Choosing N-representability conditions beyond P, Q and G: 5 electrons in 8 orbitals of ZnAl at 3.20 Å

ZnAl, with its nuclei 3.20 Å apart along z. We keep 5 electrons in 8 localized ROHF/def2-SVP orbitals of the doublet, and freeze the other 38. Filled in the mean field: 1 = s(Al), 2 = s(Zn). Half filled: 3 = px(Al). Empty: 4 = py(Al), 5 = pz(Al), 6 = pz(Zn), 7 = py(Zn), 8 = px(Zn).

H = Σ h_pq E_pq + ½ Σ (pq|rs)(E_pq E_rs − δ_qr E_ps), where E_pq = a_p†a_q + b_p†b_q, and a and b annihilate up and down electrons. Our bounds are for this finite model, defined by these rounded integrals, with h_pq = h_qp, (pq|rs) = (qp|rs) = (rs|pq) and all others zero. Repulsion integrals under 5 were replaced by their mean field. All energies are in millihartree.
h11 = −1328, h22 = −1107, h33 = −1058, h44 = −1074, h55 = −1061, h66 = −884, h77 = −859, h88 = −858, h12 = −66, h15 = 86, h16 = 35, h25 = 44, h26 = −118, h38 = 10, h47 = −31, h56 = 56
(11|11) = 345, (11|22) = 168, (11|33) = 296, (11|44) = 315, (11|55) = 317, (11|66) = 181, (11|77) = 159, (11|88) = 165, (22|22) = 308, (22|33) = 160, (22|44) = 159, (22|55) = 181, (22|66) = 300, (22|77) = 316, (22|88) = 313, (33|33) = 286, (33|44) = 266, (33|55) = 268, (33|66) = 169, (33|77) = 152, (33|88) = 160, (44|44) = 315, (44|55) = 282, (44|66) = 169, (44|77) = 153, (44|88) = 155, (55|55) = 317, (55|66) = 190, (55|77) = 172, (55|88) = 176, (66|66) = 316, (66|77) = 296, (66|88) = 294, (77|77) = 356, (77|88) = 309, (88|88) = 348
(12|12) = 6, (13|13) = 61, (14|14) = 68, (15|15) = 66, (16|16) = 13, (25|25) = 19, (26|26) = 64, (27|27) = 71, (28|28) = 69, (34|34) = 16, (35|35) = 16, (38|38) = 9, (45|45) = 18, (56|56) = 5, (57|57) = 6, (58|58) = 7, (67|67) = 21, (68|68) = 20, (78|78) = 21
(11|12) = 7, (11|15) = −7, (11|16) = −37, (11|25) = −35, (11|26) = 36, (11|38) = −27, (11|56) = 10, (22|12) = 8, (22|15) = −34, (22|16) = 19, (22|25) = 34, (22|26) = 15, (22|38) = 22, (22|47) = −6, (22|56) = 5, (33|12) = 7, (33|15) = −9, (33|16) = −27, (33|25) = −26, (33|26) = 32, (33|38) = −24, (33|56) = 8, (44|12) = 6, (44|15) = −8, (44|16) = −32, (44|25) = −29, (44|26) = 32, (44|38) = −22, (44|56) = 9, (55|12) = 9, (55|15) = −6, (55|16) = −27, (55|25) = −31, (55|26) = 37, (55|38) = −19, (55|56) = 9, (66|12) = 9, (66|15) = −38, (66|16) = 18, (66|25) = 27, (66|26) = 10, (66|38) = 18, (66|47) = −5, (77|12) = 5, (77|15) = −32, (77|16) = 20, (77|25) = 41, (77|26) = 10, (77|38) = 22, (77|47) = −8, (77|56) = 5, (88|12) = 5, (88|15) = −30, (88|16) = 18, (88|25) = 39, (88|26) = 10, (88|38) = 26, (88|47) = −6, (88|56) = 5
(12|15) = −16, (12|26) = 13, (13|18) = −12, (13|28) = 10, (13|36) = −7, (13|68) = 8, (14|27) = 11, (14|46) = −11, (14|67) = 6, (15|26) = −11, (15|38) = −6, (15|56) = −9, (16|25) = 10, (16|38) = 9, (23|28) = 11, (25|26) = −7, (25|38) = 10, (26|56) = 10, (27|45) = −6, (27|57) = 19, (28|58) = 19

How cheaply can we bound the energy E of the lowest doublet to within 1? The variational 2-RDM (two-electron reduced density matrix) lower bound, or bootstrap, is a semidefinite program. Its unknowns are the one- and two-body moments (expectation values), and it minimizes ⟨H⟩ under conditions that the true state meets. The moments that it finds, the minimizer, need not be those of any state. They can be taken real, and averaged over spin rotations and the changes of orbitals' signs that leave H unchanged. For an open shell, averaging over rotations makes the program smaller but the bound weaker. We start with the sum rules ⟨N⟩ = 5, ⟨E_pq N⟩ = 5⟨E_pq⟩ and ⟨S²⟩ = ¾, and with ⟨O†O⟩ ≥ 0 for every O that removes two electrons (the P condition), adds two (Q) or moves one (G). At each step we try further conditions, going on to larger ones, up to a limit, if none gains much. We shortlist them by their results, and from that list keep the cheapest that meets the target, or else the cheapest that gains at least nine tenths as much as the best.

For orbital 1, say, n1 = E11, m1 = 2 − n1, q1 = n1 − 1, S1 is its spin, and z1, s1 and d1 project on zero, single and double occupation. A configuration lists the number of electrons in each orbital. The upper bound comes from a trial state, here the lowest doublet eigenvector, at −3812.62. Its main configurations, with their weights rounded down, are 22100000 91.0%, 02120000 1.9%, 20100020 1.4%, 02102000 1.3%, 20100200 1.3%, 20100002 1.2%. Numbers are computed in floating point unless they are called proved. Proved bounds are rounded outwards. Unproved energies and gains can be off by 1 in their last digit, as we round them so that they add up. Working uses the printed numbers, an expectation value given without working uses the unrounded moments, and a 0 may be a small number rounded.

Step 1. P, Q and G give −3828.08, which leaves a gap of 15.46. We show a few of the moments, rounded, in units of 10⁻³. We mostly pick ones that differ a lot from the trial state's, or that a test below depends on.
moment | meaning | trial state | minimizer
q3 | excess electrons in px(Al) | −1 | −337
s3 | px(Al) singly occupied | 996 | 650
z1 | s(Al) empty | 36 | 67
q3n4 | excess electrons in px(Al) times electrons in py(Al) | 0 | −166
q3n5 | excess electrons in px(Al) times electrons in pz(Al) | −2 | −131
S1·S3 | spin correlation of s(Al) and px(Al) | 0 | 15
E65 | an electron from pz(Al) to pz(Zn) | −17 | −111
Against the trial state, the minimizer changes the terms of H that move no electrons by +38.9. Among the others, it saves most on moving an electron from pz(Al) to pz(Zn) (−17.4), then a pair from s(Al) to px(Al) (−8.8).

To find the numbered tests, we scan thousands of simple inequalities at the minimizer, and pick a few that it breaks, favouring short ones with a large estimated gain.

(1) W = S1·S6 − 2 S1·S3 vanishes unless s(Al) has an unpaired electron. If only orbital 6 has one too, W ≥ −¾, and if only 3 has, W ≥ −½. If both have, W is −¼ in the quartet and ¼ ± ½√7 in the doublets. So, rounding down, W ≥ −(9/8) s1.
⟨(9/8) s1 + S1·S6 − 2 S1·S3⟩ = (9/8)(5) + (−4) − 2(15) ≈ −28.4, which is impossible. The trial state gives 4.2.

(2) An odd number of electrons in s(Al), px(Al), py(Al) and pz(Al) leaves a net spin. With Y = m1 − q3 − n4 − n5 and T = S1 − S3 − S4 + S5, Y + 2Tz is odd, so its square is at least 1, and averaging over rotations gives 3Y² + 4T² ≥ 3.
⟨Y²⟩ = ⟨1 + m1 + n4 + n5 + 2 z1 − s3 + 2 d4 + 2 d5 − 2 m1q3 − 2 m1n4 − 2 m1n5 + 2 q3n4 + 2 q3n5 + 2 n4n5⟩ = 1000 + 139 + 204 + 201 + 2(67) − 650 + 2(28) + 2(29) − 2(−13) − 2(170) − 2(137) + 2(−166) + 2(−131) + 2(58) = 76
⟨T²⟩ = ⟨¾ s1 + ¾ s3 + ¾ s4 + ¾ s5 − 2 S1·S3 − 2 S1·S4 + 2 S1·S5 + 2 S3·S4 − 2 S3·S5 − 2 S4·S5⟩ = ¾(5) + ¾(650) + ¾(149) + ¾(142) − 2(15) − 2(9) + 2(5) + 2(9) − 2(16) − 2(14) = 629.5
⟨3Y² + 4T² − 3⟩ = 3(76) + 4(629.5) − 3000 = −254, which is impossible. The trial state gives 67. Mixing in 254/321 ≈ 79% of the trial state would repair it, so alone it can close at most that much of the gap.

Erdahl's T1 condition is ⟨O†O + OO†⟩ ≥ 0 for any sum O of products of three annihilators. The three-body terms cancel. T2 is like T1, but for products of a creator followed by two annihilators. T2′ extends T2 by letting each of its two squares add its own single annihilators, on any of the same orbitals, to O. Braces limit O to some orbitals. Three sets in braces give the orbitals for each of O's three factors. We can ask that a few orbitals have a positive reduced density matrix, with only the electron numbers and spins that the other orbitals can complete. Its higher moments are new unknowns, shared with any other condition on those orbitals. A triangle inequality says that the probabilities of an occupation pattern on three spin orbitals and of its opposite have a nonnegative sum.
A condition's cost is its number of Lagrange multipliers: one for an equation or inequality, and r(r + 1)/2 for each spin block with r rows, which makes 6304 for P, Q and G. Its least eigenvalue is that of its matrix at the current minimizer, in the moments' units, with a row for each distinct product of operators. Its gain is the rise in the bound when we add it and solve again. A density matrix has a row for each allowed state. Higher moments are chosen to make the least eigenvalue as large as possible, even where kept conditions share them.
To search for good orbitals for a type of condition, we estimate the gains of many choices, solve with up to three of the most promising, and list the best. Other candidates may just take the orbitals of a numbered test. In all we solve with 13 conditions, and list 9.
condition | cost | least eigenvalue | gain
(2) alone | 1 | – | 0.48
density matrix of {1,3,4} | 104 | −1.7 | 1.83
density matrix of {1,3,6} | 104 | −2.1 | 0.58
T2′ on {1,2}†{1,2}{5,6} | 336 | −20 | 0.61
(1) for every choice of orbitals | 336 | – | 0.95
T1 on {4}{1,5,6}{2,3,5,8} | 342 | −12 | 0.78
T2′ on {1,3,4} | 606 | −18 | 0.61
density matrix of {1,3,4,5} | 847 | −0.52 | 3.37
all triangle inequalities | 1120 | −7.4 | 0.47
We keep the density matrix of {1,3,4,5}, and the gap falls to 12.09.

Step 2.
moment | meaning | trial state | minimizer
n5 | electrons in pz(Al) | 40 | 160
q3 | excess electrons in px(Al) | −1 | −263
s3 | px(Al) singly occupied | 996 | 722
E65 | an electron from pz(Al) to pz(Zn) | −17 | −86
E31² | a pair from s(Al) to px(Al) | −1 | −90

Three-positivity is ⟨O†O⟩ ≥ 0 for every O with terms of degree one and three, with the three-body moments as new unknowns.
We solve with 11 conditions, and list 6.
condition | cost | least eigenvalue | gain
T2′ on {1,6} | 81 | −1.4 | 0.05
density matrix of {1,3,4} | 104 | 0.01 | 0.00
T1 on {1,2}{4,7}{1,5,6} | 308 | −7.0 | 0.10
T2′ on {1,2}†{1,2}{5,6} | 336 | −13 | 0.56
density matrix of {1,2,5,6} | 847 | −0.41 | 3.68
three-positivity on {1,3,6} | 1094 | −9.9 | 0.86
The last addition has cut the gain of the density matrix of {1,3,4} from 1.83 to 0.00. We keep the density matrix of {1,2,5,6}, and the gap falls to 8.41.

Step 3. The unit is now 10⁻⁴.
moment | meaning | trial state | minimizer
d8 | px(Zn) doubly occupied | 131 | 171
q3 | excess electrons in px(Al) | −12 | −1174
s3 | px(Al) singly occupied | 9955 | 8744
S3·S8 | spin correlation of px(Al) and px(Zn) | 0 | −98
E65 | an electron from pz(Al) to pz(Zn) | −168 | −423

(3) An odd number of electrons in px(Al) leaves a net spin. With Y = q3 and T = S3 + 2 S8, Y + 2Tz is odd, so 3Y² + 4T² ≥ 3.
⟨Y²⟩ = ⟨1 − s3⟩ = 10000 − 8744 = 1256
⟨T²⟩ = ⟨¾ s3 + 3 s8 + 4 S3·S8⟩ = ¾(8744) + 3(55) + 4(−98) = 6331
⟨3Y² + 4T² − 3⟩ = 3(1256) + 4(6331) − 30000 = −908, which is impossible. The trial state gives 535.

We solve with 25 conditions, and list 12. From a long list like this one we also drop some at random, but never the best of all.
condition | cost | least eigenvalue | gain
density matrix of {3,8} | 15 | −11 | 0.03
density matrices of {1,3,6}, {1,3,8}, {2,3,8} and {3,5,8} | 416 | −10 | 1.25
T2′ on {1,3,6} | 606 | −129 | 0.37
density matrix of {1,3,6,8} | 847 | −3.7 | 1.67
T2′ on {1,6,8}†{1,3}{1,6,8} | 981 | −152 | 0.84
three-positivity on {1,3,6} | 1094 | −65 | 0.69
T1 on {2,3,5,6,7,8} | 2695 | −35 | 0.31
T2′ on {1,3,6,8} | 2928 | −164 | 0.88
T2′ on {1,6,8}†{1,3,5,6}{1,2,3,5,6,8} | 6789 | −179 | 1.32
T1 on {1,2,5,6}{1,2,4,5,6}{2,3,4,5,6,7,8} | 7148 | −47 | 0.06
all of T1 | 15792 | −57 | 0.81
T2′ on {1,2,3,6,8}†{1,2,3,5,6}{1,2,3,5,8} | 19503 | −252 | 2.41
We keep T2′ on {1,2,3,6,8}†{1,2,3,5,6}{1,2,3,5,8}, and the gap falls to 6.00.

Step 4.
moment | meaning | trial state | minimizer
n4 | electrons in py(Al) | 424 | 2345
q3 | excess electrons in px(Al) | −12 | −2564
s3 | px(Al) singly occupied | 9955 | 7308
E74 | an electron from py(Al) to py(Zn) | 47 | 635
E31² | a pair from s(Al) to px(Al) | −10 | −783
Against the trial state, the minimizer changes the terms of H that move no electrons by +20.1. Among the others, it saves most on moving an electron from py(Al) to py(Zn) (−5.1), then a pair from s(Al) to px(Al) (−4.7), then an electron from pz(Al) to pz(Zn) (−4.6).

Doublet or quartet limits O to that spin.
We solve with 6 conditions, and list 4.
condition | cost | least eigenvalue | gain
density matrix of {1,2,4,7} | 847 | −2.2 | 0.57
three-positivity on {1,2,4,7} | 5732 | −42 | 0.43
all of T1 | 15792 | −45 | 0.54
quartet T2 | 25200 | −45 | 0.58
We keep the density matrix of {1,2,4,7}, and the gap falls to 5.43.

Step 5.
moment | meaning | trial state | minimizer
n4 | electrons in py(Al) | 424 | 1850
q3 | excess electrons in px(Al) | −12 | −1992
s3 | px(Al) singly occupied | 9955 | 7907
E65 | an electron from pz(Al) to pz(Zn) | −168 | −406
E31² | a pair from s(Al) to px(Al) | −10 | −610

condition | cost | least eigenvalue | gain
all triangle inequalities | 1120 | 14 | 0.00
T2′ on {1,4,6,7}†{1,2,5,7}{1,2,4,6,7} | 10912 | −44 | 0.26
all of T1 | 15792 | −34 | 0.46
three-positivity on {2,5,6,7,8} | 21330 | −26 | 0.79
We keep three-positivity on {2,5,6,7,8}, and the gap falls to 4.64.

Step 6.
moment | meaning | trial state | minimizer
d7 | py(Zn) doubly occupied | 153 | 165
q3 | excess electrons in px(Al) | −12 | −1731
s3 | px(Al) singly occupied | 9955 | 8176
S3·S7 | spin correlation of px(Al) and py(Zn) | 0 | 72
E31² | a pair from s(Al) to px(Al) | −10 | −542

(4) The spin of px(Al) can couple to py(Zn) only while that holds one electron, and S3·S7 is −¾ in a singlet and ¼ in a triplet. So S3·S7 ≤ ¼ s7.
⟨¼ s7 − S3·S7⟩ = ¼(126) − 72 = −40.5, which is impossible. The trial state gives 2.8.

We solve with 6 conditions, and list 5.
condition | cost | least eigenvalue | gain
(4) alone | 1 | – | 0.02
density matrix of {3,4,7,8} | 847 | −2.0 | 0.14
all triangle inequalities | 1120 | 15 | 0.00
three-positivity on {1,2,4,6,7} | 21330 | −23 | 0.42
T2′ on {1,2,3,5,6,8} | 30201 | −35 | 0.65
We keep T2′ on {1,2,3,5,6,8}, and the gap falls to 3.99.

Step 7.
moment | meaning | trial state | minimizer
q3 | excess electrons in px(Al) | −12 | −2213
s3 | px(Al) singly occupied | 9955 | 7674
S3·S7 | spin correlation of px(Al) and py(Zn) | 0 | 71
S7·S8 | spin correlation of py(Zn) and px(Zn) | 0 | 5
E74 | an electron from py(Al) to py(Zn) | 47 | 555
Against the trial state, the minimizer changes the terms of H that move no electrons by +15.4. Among the others, it saves most on moving an electron from py(Al) to py(Zn) (−4.2), then a pair from s(Al) to px(Al) (−4.1), then an electron from pz(Al) to pz(Zn) (−2.8).

(5) While py(Zn) holds one electron, the other orbitals have spin 0 or 1, to make ½ in all. Then S7·S = ½(S² + S7² − (S − S7)²) is ¾ or −¼. So S7·S ≤ ¾ s7.
⟨S7·S⟩ = ⟨¾ s7 + S1·S7 + S2·S7 + S3·S7 + S4·S7 + S5·S7 + S6·S7 + S7·S8⟩ = ¾(159) + (−7) + (−7) + 71 + (−5) + (−6) + 2 + 5 ≈ 172
⟨¾ s7 − S7·S⟩ = ¾(159) − 172 ≈ −53, which is impossible. The trial state gives 7.6.

We solve with 6 conditions, and list 5.
condition | cost | least eigenvalue | gain
(5) alone | 1 | – | 0.03
density matrix of {3,4,7,8} | 847 | −1.9 | 0.15
all of T1 | 15792 | −23 | 0.15
three-positivity on {1,2,4,6,7} | 21330 | −30 | 0.60
T2′ on {1,2,3,4,6,7}†{1,2,6,7,8}{1,2,3,4,7,8} | 46041 | −64 | 0.44
The last addition has raised the gain of three-positivity on {1,2,4,6,7} from 0.42 to 0.60. We keep three-positivity on {1,2,4,6,7}, and the gap falls to 3.39.

Step 8.
moment | meaning | trial state | minimizer
q3 | excess electrons in px(Al) | −12 | −1193
s3 | px(Al) singly occupied | 9955 | 8743
S3·S7 | spin correlation of px(Al) and py(Zn) | 0 | 70
E65 | an electron from pz(Al) to pz(Zn) | −168 | −294
E74 | an electron from py(Al) to py(Zn) | 47 | 310

(6) This tests the spins and occupations of px(Al) and py(Zn) with the T2 operators u = E73a7, v = n7a3 and w = E43a7, writing (u,v) for ⟨u†v + vu†⟩.
(u,u) = ⟨n7 − d7 − 2 S3·S7⟩ = 422 − 164 − 2(70) = 118
(v,v) = ⟨n7 + 2 d7⟩ = 422 + 2(164) = 750
(w,w) = ⟨½ n4 + ½ n7 − ½ q3n4 + ½ q3n7 − ½ n4n7 − 2 S3·S4⟩ = ½(1320) + ½(422) − ½(−844) + ½(−142) − ½(70) − 2(12) = 1163
(u,v) = ⟨−½ n7 − d7⟩ = −½(422) − 164 = −375
(u,w) = ⟨E74 − ½ E74n7 + E34E73⟩ = 310 − ½(49) + (−97) = 188.5
(v,w) = ⟨−½ E74 − ½ E74n7 − ½ E34E73⟩ = −½(310) − ½(49) − ½(−97) = −131
For O = 10u + 5v − w, (O,O) = 100(118) + 25(750) + 1163 + 100(−375) − 20(188.5) − 10(−131) = −8247, which is impossible. The trial state gives 1139.

We solve with 7 conditions, and list 6.
condition | cost | least eigenvalue | gain
(6) with any coefficients | 6 | −67 | 0.01
(6) for every choice of orbitals | 336 | – | 0.01
three-positivity on {3,4,7,8} | 5732 | −43 | 0.06
all of T1 | 15792 | −18 | 0.10
T2′ on {1,2,3,4,5,6} | 30201 | −42 | 0.43
T2′ on {1,2,3,4,6,7}†{1,2,6,7,8}{1,2,3,4,7,8} | 46041 | −72 | 0.07
We keep T2′ on {1,2,3,4,5,6}, and the gap falls to 2.96.

We stop here, at our limit of eight steps.

These eight additions cost 125106, and fall short of the target. Leaving out each addition in turn would lose 0.61, 0.12, 0.00, 0.03, 0.34, 0.71, 0.31 and 0.43. For comparison, P, Q and G would leave 12.87 with all of T1 at a cost of 15792, or 1.22 with all of T2′ at a cost of 164856.

For the member of the multiplet with Sz = S, which S₊ annihilates, instead of the average over rotations, P, Q and G alone would cost 18200 and leave an energy gap of 8.24.

For the conditions that we kept, the Lagrange multipliers write H as a constant plus terms with nonnegative expectation values (a sum-of-squares certificate, too long to print). Rounding them and the trial state, checking in exact arithmetic and rounding the result outwards proves −3815.59 ≤ E ≤ −3812.62.
Evaluating the certificate in the trial state shows where the remaining gap is, rounded so as to add up: 0.18 in P, 0.33 in Q, 0.60 in G, 0.20 in the density matrix of {1,3,4,5}, 0.06 in the density matrix of {1,2,5,6}, 0.07 in the density matrix of {1,2,4,7}, 0.30 in three-positivity on {2,5,6,7,8}, 0.69 in T2′ on {1,2,3,5,6,8}, 0.14 in three-positivity on {1,2,4,6,7} and 0.39 in T2′ on {1,2,3,4,5,6}. The other condition has under 0.01.